Temple and Lehmann bounds for the cosh potential in the s wave

In the continuum in three dimensions, H = −∇² + V(r) (ħ = 1, mass ½), with V(r) = 50 cosh(r). Bound the lowest level E with ℓ = 0, using N-term polynomials in r² times r e^(−2.5r²) as reduced radial functions. Errors are relative to the kinetic energy.

Bounds are rounded outwards (lower ones down, upper ones up), and Temple's parameter ρ is rounded down. Errors and the gap come from the printed numbers.

Temple's bound, E ≥ ⟨H⟩ − σ²/(ρ − ⟨H⟩) with σ² = ⟨H²⟩ − ⟨H⟩², follows from (H − E)(H − ρ) ≥ 0. It needs a ρ above ⟨H⟩ and no higher than the rest of this sector's spectrum. Interval arithmetic shows V ≥ 49.027 + 27.8784r². That harmonic potential, a constant plus b²r² with b = 5.28, adds b(4n + 3) to that constant for n nodes. It therefore has its second level at 49.027 + 5.28·7 ≈ 85.99, so take ρ = 85. For reference, node counting gives 65.30587319 < E < 65.30587320, with a kinetic energy near 7.80. The tables give the N-term Ritz upper bound, that state's variance and Temple bound, and Lehmann's lower bound. Brackets give errors from the middle of the node count's interval.

For u = r e^(−2.5r²), Hu/u = 15 − 25r² + 50 cosh(r). ⟨r²⟩ = 0.3 and ⟨cosh(r)⟩ ≈ 1.156398206, so ⟨H⟩ ≈ 65.3199103. The square is 225 − 750r² + 625r⁴ + 2500 cosh²(r) + 1500 cosh(r) − 2500r² cosh(r), so ⟨H²⟩ ≈ 225.00000 − 225.00000 + 93.75000 + 3387.45483 + 1734.59731 − 948.77216 ≈ 4267.0300 and σ² ≈ 0.3393. Temple subtracts 0.3393/19.68 ≈ 0.01724.
With u normalized and r²u added, the matrices of 1, H and H² are S ≈ [[1, 0.3], [0.3, 0.15]], H ≈ [[65.3199, 19.7254], [19.7254, 11.1543]] and G ≈ [[4267.03, 1299.89], [1299.89, 846.418]]. From the unrounded entries, Ritz's equation is λ² − 151.949745λ + 5658.37369 ≈ 0. Lehmann's bound, the best Temple bound in the span, is the root below ρ of det(G − ρH − λ(H − ρS)), here λ² − 154.1604162λ + 5802.701059 ≈ 0.
N | Ritz | its σ² | its Temple bound | Lehmann
1 | 65.31992 (0.18%) | 0.3393 | 65.3026 (0.042%) | 65.3026 (0.042%)
2 | 65.30681 (0.012%) | 0.0404 | 65.3047 (0.015%) | 65.30491 (0.012%)
3 | 65.305886 (0.00016%) | 0.000867 | 65.305841 (0.00041%) | 65.305842 (0.00040%)
4 | 65.305873352 (2.0×10⁻⁶%) | 0.00001403 | 65.30587263 (7.2×10⁻⁶%) | 65.30587264 (7.1×10⁻⁶%)
At N = 4, the Ritz state's innermost 1% of probability carries 3% of σ², and its outermost 1% carries 56%. The node count's ρ = 86.4 would take Lehmann's bound to 65.30587269 (6.5×10⁻⁶%).

With ρ = 85, the table gives at best 65.30587264 ≤ E ≤ 65.305873352, a gap of 9.1×10⁻⁶%.